Ground state of 9 particles with the Yukawa repulsion exp(−r)/r on a sphere under gravity

9 identical classical particles lie on the sphere ρ² + z² = 1, each with the energy U = 10(1 + z) (ρ is the distance from the z axis). Each of the 36 pairs adds v = exp(−r)/r, with r the straight-line distance. Enclose the lowest energy E₀ over all configurations.

Bounds are rounded outwards (lower ones down, upper ones up). Gaps come from the printed bounds.

The tangent in r² at r = 1.5 gives v ≥ 0.33469 − 0.082641r² (rounded outwards). All points lie in a ball of squared radius 1, so Σ_pairs r² ≤ 81, while U ≥ 0, and E₀ ≥ 5.3.

The best of 600 numerical descents (point group Cs), with its particles grouped by place on the meridian, and with distances and energies from the unrounded positions:
particles | ρ | z | azimuths φ (°) | nearest r | ΣU | Σv within
7 | 0.6 to 0.7 | −0.8 to −0.72 | 0 53 102 153 207 258 307 | 0.53 to 0.55 | 17.3392 | 10.8396
2 | 0.22 to 0.24 | −0.973 | 0 180 | 0.461 | 0.5393 | 1.3673
Pairs between rows add 10.3870. The total, verified and rounded up, gives E₀ ≤ 40.473.

Let K(x, x′) = Σ_m K_m(s, s′) cos m(φ − φ′), s being the place on the meridian. If each K_m is a positive semidefinite form in a few functions of s, then Σ_ij K, with i = j included, is a sum of squares. Subtracting it and sharing the one-body terms among the pairs gives E₀ ≥ 36 min [v − 2K(x, x′) + W(x) + W(x′)] with W = [U − K(x, x)]/8. With functions adapted to the trial configuration above, a semidefinite program picks K at sampled positions, and the minimum is then bounded rigorously on small cells that cover all positions. Its dual, the relaxed optimum, is a pair distribution that no configuration need have. The table gives its (uncertified) particle count and mean z in zones cut midway between the rows above. Gaps are relative to 9a|v′(a)| = 15.2, with a = 0.534 the median nearest distance.
functions for m = 0, 1, … | relaxed optimum | lower bound | gap | seconds
4 1 | 8.99 at −0.83, 0.01 at −0.94 | 33.93 | 43% | 6.3
5 2 2 | 6.41 at −0.76, 2.59 at −0.95 | 37.88 | 17% | 7.0
6 4 3 2 1 | 6.88 at −0.76, 2.12 at −0.96 | 39.942 | 3.5% | 8.2
8 6 5 4 3 2 1 | 6.46 at −0.74, 2.54 at −0.96 | 40.373 | 0.66% | 11
11 9 8 7 6 5 4 2 1 | 6.71 at −0.74, 2.29 at −0.97 | 40.428 | 0.30% | 14

Of the best kernel's gap of 0.045 (with shares from unrounded values), 19% is the trial's Σ_ij K, led by m = 0 (15%). Passing from sampled positions to whole cells loses 49%, and the rest is pairs above the minimum.

The number n of particles with z > cos(27π/32) ≈ −0.882 is 7 in the trial and 6.71 in the best kernel's relaxed optimum. Once n is fixed, pairs with two, one or no particles there can have separate minima. For n = 7 a new kernel gives 21 × 1.1257 + 14 × 1.120281 + 1 × 1.092852 ≥ 40.416. One more kernel is made for n = 0 to 6 together and one for n = 8 to 9 together (48 s in all), and each n takes the best bound from any kernel, the earlier ones included:
n | E, at least
0 to 4 | 40.615
5 | 40.534
6 | 40.462
7 | 40.428
8 | 40.562
9 | 40.849
Bounds above 40.473 rule out all but n = 6 and 7 for a ground state. In all, 40.428 ≤ E₀ ≤ 40.473, a gap of 0.30% against the tangent's 231%.